Zero-point energy of ¹²¹Sb³⁵Cl⁺ from local energies

The ²Π state of ¹²¹Sb³⁵Cl⁺, not rotating and with electron spin ignored, is modelled in cm⁻¹ on the whole line by

H = −1.398 d²/dx² + V, V = 36090y² + 700y³ + 1500y⁴, y = 1 − e⁻ˣ < 1.

Here x = 1.5(r − 2.252) for a bond length r in Å, and the reduced mass 27.124 u gives the kinetic coefficient K = 1.398. V was fitted to CCSD(T)/def2-TZVPP energies from 2.06 to 2.54 Å (rms error 0.3 cm⁻¹ about its unrounded minimum) and made to keep a single well outside that range; the rounded numbers define H.

Enclose the lowest eigenvalue E₀, and test the spectroscopic formulas for ¹²¹Sb³⁵Cl⁺ against it. All claims are about this model, not about experiment.

Bounds, including any figure marked "at least", are rounded outwards (lower ones down, upper ones up). Slacks and percentages come from the printed numbers.

Expanding, V = 36090(x² − 0.9806x³ + 0.5958x⁴ + …). Perturbation theory then gives levels Y₀₀ + ωₑ(v + ½) − ωₑxₑ(v + ½)², with ωₑ = 2√(1.398·36090) = 449.2385558, ωₑxₑ = 1.2711557 and Dunham's constant Y₀₀ = 0.0182848.

A Morse curve D(y − η)² has levels (2v + 1)√(KD)(1 − η) − K(v + ½)². With D = 36019.8 and η = −3.8×10⁻⁵, V minus that curve is about −5.201×10⁻⁵ − 2.738y + 70.2y² + 700y³ + 1500y⁴, which is at least −0.023 (lowest at y = 0.016). So

E₀ ≥ √(1.398·36019.8)·1.000038 − 1.398/4 − 0.023 ≥ 224.03.

For A = d/dx + W(y), H = K A†A + U with U = V − KW² + K(1 − y)dW/dy, so E₀ ≥ min U. A linear W repeats the Morse comparison. A term wy² in W would cancel the 700y³ at w ≈ 1.56, and keeps U bounded below for |w| < √(1500/1.398) = 32.8. Take

W = −0.4903 + 160.69y + 1.56y²,
U ≈ 224.3085 + 0.003654y − 10.37y² − 0.8912y³ + 1497y⁴.

U has minima 224.2906 at y = −0.059 and 224.2906 at y = 0.059, so E₀ ≥ 224.290. That removes 90% of the Morse bound's slack. It is still 0.030 under the best upper bound below, 224.3196746. In an uncertified grid solution the discarded K⟨A†A⟩ accounts for under 10⁻⁵ cm⁻¹, and the rest is the mean of U above the bound.

From above, take φ = exp(−160.21x − 160.7e⁻ˣ). Integrating by parts, 321.4⟨yⁿ⁺¹⟩ = (0.98 − n)⟨yⁿ⟩ + n⟨yⁿ⁻¹⟩, so ⟨y⟩ = 0.003049, ⟨y²⟩ = 0.003111197937, ⟨y³⟩ = 9.1005×10⁻⁶ and ⟨y⁴⟩ = 2.89832×10⁻⁵. The kinetic energy is 1.398·160.21/2, and

E₀ ≤ ⟨H⟩ ≈ 111.9867900 + 112.2831335 + 0.0063703 + 0.0434748, at most 224.319769.

The local energy Hφ/φ ≈ 224.323 − 4.493y − 12.64y² + 700y³ + 1500y⁴ has variance σ² = 0.097371. Also V ≥ 36000y², which puts E₁ above 669.8. Temple's inequality, E₀ ≥ ⟨H⟩ − σ²/(E₁ − ⟨H⟩), then lowers ⟨H⟩ by 0.097371/(669.8 − 224.319769) ≈ 0.0002186, to E₀ ≥ 224.319550.

Now multiply φ by a polynomial F(y). Any positive ψ gives Barta's bound E₀ ≥ min Hψ/ψ, which is the factorization with W = −ψ′/ψ; a linear program chooses F for it. Temple's bound uses the F of lowest energy (Ritz's). Each slack is the distance below 224.3196746, relative to the anharmonic shift |E₀ − ωₑ/2| = 0.300.

degree ≤ | Barta | slack | Temple | slack | Ritz (upper) | time
0 | 216.83 | 2500% | 224.319550 | 0.042% | 224.319769 | 200 ms
2 | 224.08 | 80% | 224.31954 | 0.045% | 224.319741 | 400 ms
4 | 224.277 | 14% | 224.3196742 | 0.00013% | 224.3196747 | 500 ms
6 | 224.3185 | 0.39% | 224.3196745 | 3.3×10⁻⁵% | 224.3196746 | 800 ms
8 | 224.319658 | 0.0055% | 224.3196745 | 3.3×10⁻⁵% | 224.3196746 | 1.7 s

Barta's certificate for degree ≤ 6 is F = 1 + 0.000441y + 0.00156y² − 0.512y³ − 1.225y⁴ − 0.848y⁵ + 1.59y⁶. Its local energy dips to 224.31860 at y = −0.108, 224.31856 at y = −0.008 and 224.31855 at y = 0.086, while φ has an rms width of 0.056 in y. Sturm's theorem shows that neither F nor (H − 224.3185)(Fφ)/φ has a root with y ≤ 1.

Barta's bound passes Temple's for φ alone at degree 8. For ¹²¹Sb³⁵Cl⁺ the best enclosure is 224.3196745 ≤ E₀ ≤ 224.3196746 cm⁻¹. Hence ωₑ/2 = 224.619 is too high by at least 0.29, ωₑ/2 − ωₑxₑ/4 = 224.3015 is too low by at least 0.018 and ωₑ/2 − ωₑxₑ/4 + Y₀₀ = 224.3197738 is too high by at least 9.9×10⁻⁵.

Gaps and ratios use the printed bounds unless stated. Intermediate decimals and uncertified values are each rounded from full precision. The final lower bound is the table's at degree 6, and the worked certificates are lower rungs.